6 repelling beads joined by 6 springs

Classical beads a to f move in three dimensions. Each of the springs ab, ad, bc, cd, cf, de has the energy r²/2, and each of the 15 pairs of beads adds 1/r, r being their distance. Springs can cross. Enclose the lowest energy E₀.

Bounds are rounded outwards (lower ones down, upper ones up), the best c down, and energies in other dimensions up. Gaps come from the printed bounds.

For any w > 0, 1/r ≥ m(w) − wr²/2 with m = (3/2)w^(1/3), and equality at w = 1/r³. Giving each pair a weight w leaves Σ m(w) plus a quadratic form in the positions, with the matrix Ω = L − L(w), where L is the springs' graph Laplacian and L(w) that of the weights. So Ω ⪰ 0 proves E₀ ≥ Σ m(w).

Equal weights. The degrees are 2, 2, 3, 3, 1, 1, and det(λ − L) = λ(λ − 1)(λ − 3)(λ³ − 8λ² + 17λ − 8). Its lowest nonzero root, 0.6571, must cover the eigenvalue 6w of L(w), so w = 0.1095 (rounded down) and E₀ ≥ 10.76.

Paths. There are 6, 6, 3 pairs at graph distances D = 1, 2, 3. Try w = c/D³. By Cauchy–Schwarz a pair's r² is at most D times the sum of r² along a shortest path, so it loads each spring there by c/D², shared equally among such paths. The loads, divided by c, are
cd: 1 + 3/4 + 2/9 = 1.9722
cf de: 1 + 2/4 + 2/9 = 1.7222
ad bc: 1 + 2/4 + 1/9 = 1.6111
ab: 1 + 1/4 + 1/9 = 1.3611
Loads up to 1 keep Ω ⪰ 0, so c ≈ 0.5070. The unrounded c gives m ≈ 1.1961, 0.5981, 0.3987 and E₀ ≥ 11.96. Testing Ω directly allows c = 0.6125, for 12.73.

Free weights. E is convex in the Gram matrix of the beads, so its minimum in 5 dimensions is easy to find, and its unrounded distances give the best w, here rounded down.
pairs | D | r | w | m
ab | 1 | 1.102 | 0.746 | 1.36041
ad bc | 1 | 1.196 | 0.585 | 1.25452
cd | 1 | 1.350 | 0.406 | 1.11071
cf de | 1 | 1.216 | 0.556 | 1.23343
ac bd | 2 | 1.708 | 0.2 | 0.87721
ae bf | 2 | 2.184 | 0.0959 | 0.68659
ce df | 2 | 2.454 | 0.0676 | 0.61105
af be | 3 | 2.912 | 0.0404 | 0.51470
ef | 3 | 3.367 | 0.0262 | 0.44551
Ω has the diagonal 0.333, 0.333, 1.185, 1.185, 0.214, 0.214, and exact elimination finds only the positive pivots 0.333, 0.139, 0.569, 0.008, 0.0006. So E₀ ≥ 13.2716. Weights of 14 digits (<0.01 s) give 13.277099, and with the best of 150 descents in 3D,
13.277099 ≤ E₀ ≤ 13.277100.

Relative to the upper bound, the gap is 19% with equal weights, 9.9% with paths, 4.1% with the best c and under 0.0001% with free weights. The relaxed optimum spans 2 dimensions (numerically), with Σx² = 7.19, 3.58 along its principal axes. In a ground state the form ½ Σ Ω_ij x_i·x_j of the 14-digit weights can't exceed their gap, 1×10⁻⁶. Past its lowest 3, the eigenvalues of that Ω exceed 0.38, so the squared distances from a plane sum to at most 6×10⁻⁶. In 1D the best found is 14.813.